A two-dimensional donor in a disc with a harmonic potential and a Robin wall: local-energy bounds

In effective atomic units, H = −½∇² − 1/r + 8r² acts in the 2D continuum region r < 0.5, with ∂ψ/∂r = −ψ at r = 0.5. States go as e^(imφ). Bound E, the lowest level with m = 0, from both sides. Levels are counted within that sector.

Bounds are rounded outwards (lower ones down, upper ones up). Gaps come from the printed numbers.

Put r = ½x and write the radial function as f(x). On 0 < x < 1,
  Hf = [−2x f″ − 2f′ − (2 − 2x³)f]/x.
The boundary condition is f′(1) = −½f(1). If f > 0 inside, E lies between the extremes of the local energy e = Hf/f (Barta). For e to stay finite, f needs f′(0) = −f(0) (the cusp).

Degree 2 allows:
  f = 5 − 5x + 2x²,
  f′ = −5 + 4x,
  f″ = 4,
  x·Hf = −6x − 4x² + 10x³ − 10x⁴ + 4x⁵,
  e = (−6 − 4x + 10x² − 10x³ + 4x⁴)/(5 − 5x + 2x²).
Expand both polynomials in x^j(1 − x)^(4 − j):
j | numerator | denominator | ratio
0 | −6 | 5 | −1.20
1 | −28 | 15 | −1.87
2 | −38 | 17 | −2.24
3 | −26 | 9 | −2.89
4 | −6 | 2 | −3.00
The denominators are positive, so f has no other zero and e is a weighted mean of the ratios. Rows 4 and 0 prove −3.00 ≤ E ≤ −1.20.

Degree 6 does better:
  f = 699 − 699x + 373x² − 129x³ + 76x⁴ − 32x⁵ + 8x⁶,
  f′ = −699 + 746x − 387x² + 304x³ − 160x⁴ + 48x⁵,
  f″ = 746 − 774x + 912x² − 640x³ + 240x⁴,
  x·Hf = −1586x + 1576x² − 776x³ + 50x⁴ + 234x⁵ − 274x⁶ + 152x⁷ − 64x⁸ + 16x⁹,
  e = (−1586 + 1576x − 776x² + 50x³ + 234x⁴ − 274x⁵ + 152x⁶ − 64x⁷ + 16x⁸)/(699 − 699x + 373x² − 129x³ + 76x⁴ − 32x⁵ + 8x⁶).
Expand both polynomials in x^j(1 − x)^(8 − j):
j | numerator | denominator | ratio
0 | −1586 | 699 | −2.26896
1 | −11112 | 4893 | −2.27100
2 | −34152 | 15052 | −2.26893
3 | −60326 | 26574 | −2.27011
4 | −67016 | 29491 | −2.27242
5 | −48014 | 21121 | −2.27328
6 | −21718 | 9566 | −2.27033
7 | −5708 | 2516 | −2.26868
8 | −672 | 296 | −2.27027
Rows 5 and 7, rounded outwards, prove −2.27329 ≤ E ≤ −2.26868. Subdivision sharpens that to −2.27142 ≤ E ≤ −2.26895, with e least near x = 0.60.

The next level in the sector is Δ ≈ 26.2 higher. Polynomials fitted to flatten e about a numerical solution's energy, checked exactly, give:
degree | lower | upper | gap/Δ | seconds
4 | −2.302 | −2.232 | 0.0027 | 0.007
6 | −2.27086 | −2.27024 | 2.4e-5 | 0.01
8 | −2.2705553 | −2.2705523 | 1.1e-7 | 0.01

At E ≈ −2.271 the eigenfunction's series begins 1 − x + 0.534x² − 0.185x³ + 0.112x⁴ − 0.0529x⁵, and f/699 begins 1 − x + 0.534x² − 0.185x³ + 0.109x⁴ − 0.0458x⁵. The printed f of degree 6 has ⟨r⟩ ≈ 0.2809, against 0.2809 for the eigenfunction (both uncertified). Its bounds are 9.4e-5 Δ apart, while its mean energy agrees with E to 1e-8 Δ.

Local-energy bounds on the same level as the outer wall moves:
outer wall's r | lower | upper
0.35 | −3.442 | −3.441
0.45 | −2.603 | −2.602
0.5 | −2.271 | −2.270
0.65 | −1.482 | −1.481
Enlarging the cavity from 0.35 to 0.45 raises the level, which couldn't happen with ψ = 0 on that wall.